Is there a gap in a qutrit chain with the moves 01 ↔ 21, 11 ↔ 22 and 12 ↔ 20?

Each site of an infinite chain has the states |0⟩, |1⟩, |2⟩, and H = Σhᵢ, where hᵢ acts on 2 consecutive sites as P₁ + P₂ + P₃ + P₄, with orthogonal projectors on
P₁: |01⟩ − 3|21⟩
P₂: 2|11⟩ − 3|22⟩
P₃: 3|12⟩ − |20⟩
P₄: the span of |02⟩, |10⟩
Bound Δ, the infimum of the positive spectrum over all finite defects and domain walls between zero-energy states.

All bounds are rounded outwards (lower ones down, upper ones up). The percentage width comes from the printed bounds, as does the percentage after “at least”, which is rounded down.

Up to period 3, the repeating pattern on which no term acts is 0.

Upper bounds. H maps a finite defect in such patterns only to other shapes and positions of it, and any positive level among these is at least Δ (z is the Bloch phase per step, tried at ±1). A search of hundreds of defects for low levels gave these examples:
- …000 1001 000…, …000 1021 000…, …000 21001 000… and …000 21021 000… form a closed class, which stays in place. On it 10H = [[22,−3,−3,0], [−3,40,0,−3], [−3,0,40,−3], [0,−3,−3,58]]. Here the lowest level is (20 − 3√10)/5 ≤ 2.103.
- …000 1 000… and …000 21 000… form a closed class, which stays in place. On it 10H = [[11,−3], [−3,29]]. Here the lowest level is (20 − 3√10)/10 ≤ 1.052.
- …000 21112 000… reaches more than 1000 shapes. Keeping 3, 10, 40, 200, 1000 of them, always adding the narrowest neighbour (widths up to 5, 5, 5, 6, 7), and minimizing ⟨H²⟩/⟨H⟩, which ignores zero modes, gives Δ ≤ 1.58, 0.717, 0.661, 0.6507, 0.6504, the last at z = 1.

On 3 sites, h₁+h₂ splits the strings on which it acts into connected classes:
001 021: [[1,−3], [−3,19]]/10, characteristic polynomial 10x² − 20x + 1, eigenvalues (10 − 3√10)/10, (10 + 3√10)/10
002 (and 1 more with this spectrum): 1
010 210: [[11,−3], [−3,19]]/10, eigenvalues 1, 2
011 022 112 120 200 211 222: [[53,−60,0,0,0,−39,0], [−60,220,0,0,0,0,0], [0,0,157,−39,0,0,−60], [0,0,−39,130,−39,0,0], [0,0,0,−39,13,0,0], [−39,0,0,0,0,157,−60], [0,0,−60,0,0,−60,180]]/130, eigenvalues 0.00117, 0.161, 0.620, 1, …
012 020 110 212 220: [[130,−39,0,−39,0], [−39,143,0,0,0], [0,0,170,0,−60], [−39,0,0,234,−39], [0,0,−60,−39,103]]/130, characteristic polynomial (x − 2)(3250x⁴ − 13000x³ + 18275x² − 10550x + 2106), eigenvalues 0.460, 0.708, 1.29, 1.54, …
101 111 121 122 201 202 221: [[143,0,−39,0,0,0,0], [0,80,0,−60,0,0,−60], [−39,0,234,0,−39,0,0], [0,−60,0,207,0,−39,0], [0,0,−39,0,26,0,−39], [0,0,0,−39,0,143,0], [0,−60,0,0,−39,0,207]]/130, eigenvalues 0.0572, 0.313, 0.995, 1.00, …
102: 2

Lower bounds. Let εₘ be the least nonzero level of m consecutive terms with open ends. Terms more than 1 apart commute, so their products are ≥ 0, and ‖h‖ ≤ 1. Squaring the block and adding its translates, as Knabe did, then gives Δ ≥ (mεₘ − 1)/(m − 1), which no length below makes positive. More flexibly, a semidefinite program makes Σᵢⱼhᵢhⱼ/(m − |i − j|) − γΣhᵢ/m + Y⊗1 − 1⊗Y ≥ 0 on the block, where Y acts on the excited states of m − 1 terms, within each class of strings that they connect. Over all translates Y cancels and only distant products are missing, so H² ≥ γH and Δ ≥ γ.
m | largest matrix | εₘ ≥ | in the class of | unknowns in Y | γ | seconds
2 | 7 | 0.00116 | 011 | 5 | fails (≈ −0.96) | 0.02
3 | 67 | 0.00156 | 0011 | 80 | 0.610 | 0.1
4 | 219 | 0.00158 | 00011 | 2296 | 0.6490 | 5

What mattered at m = 3. Each version of that inequality is limited by a worst block state (uncertified), whose products at distance 0, 1, … add up to about the best γ, in units of its energy. With Y = 0 it has 40, 54, 6% of its energy on successive terms, whereas Y forces equal shares.
version | % of its energy in the leading parts of h | products by distance | γ
Y = 0 | P₂: 70, P₃: 25, P₁: 3, P₄: 2 | 1.000, −1.523, 0.090 | none
no products beyond distance 1 | P₂: 35, P₃: 33, P₁: 31, P₄: 1 | 1.000, −1.033 | none
full | P₃: 53, P₄: 31, P₂: 12, P₁: 4 | 1.000, −0.502, 0.112 | 0.610

So 0.6490 ≤ Δ ≤ 0.6504, a width of 0.22% of the upper bound. The level ε₄ ≤ 0.00159, with 38, 52, 9, 1% of its energy on successive terms, lies at least 99% below Δ: the ends put it inside the bulk gap.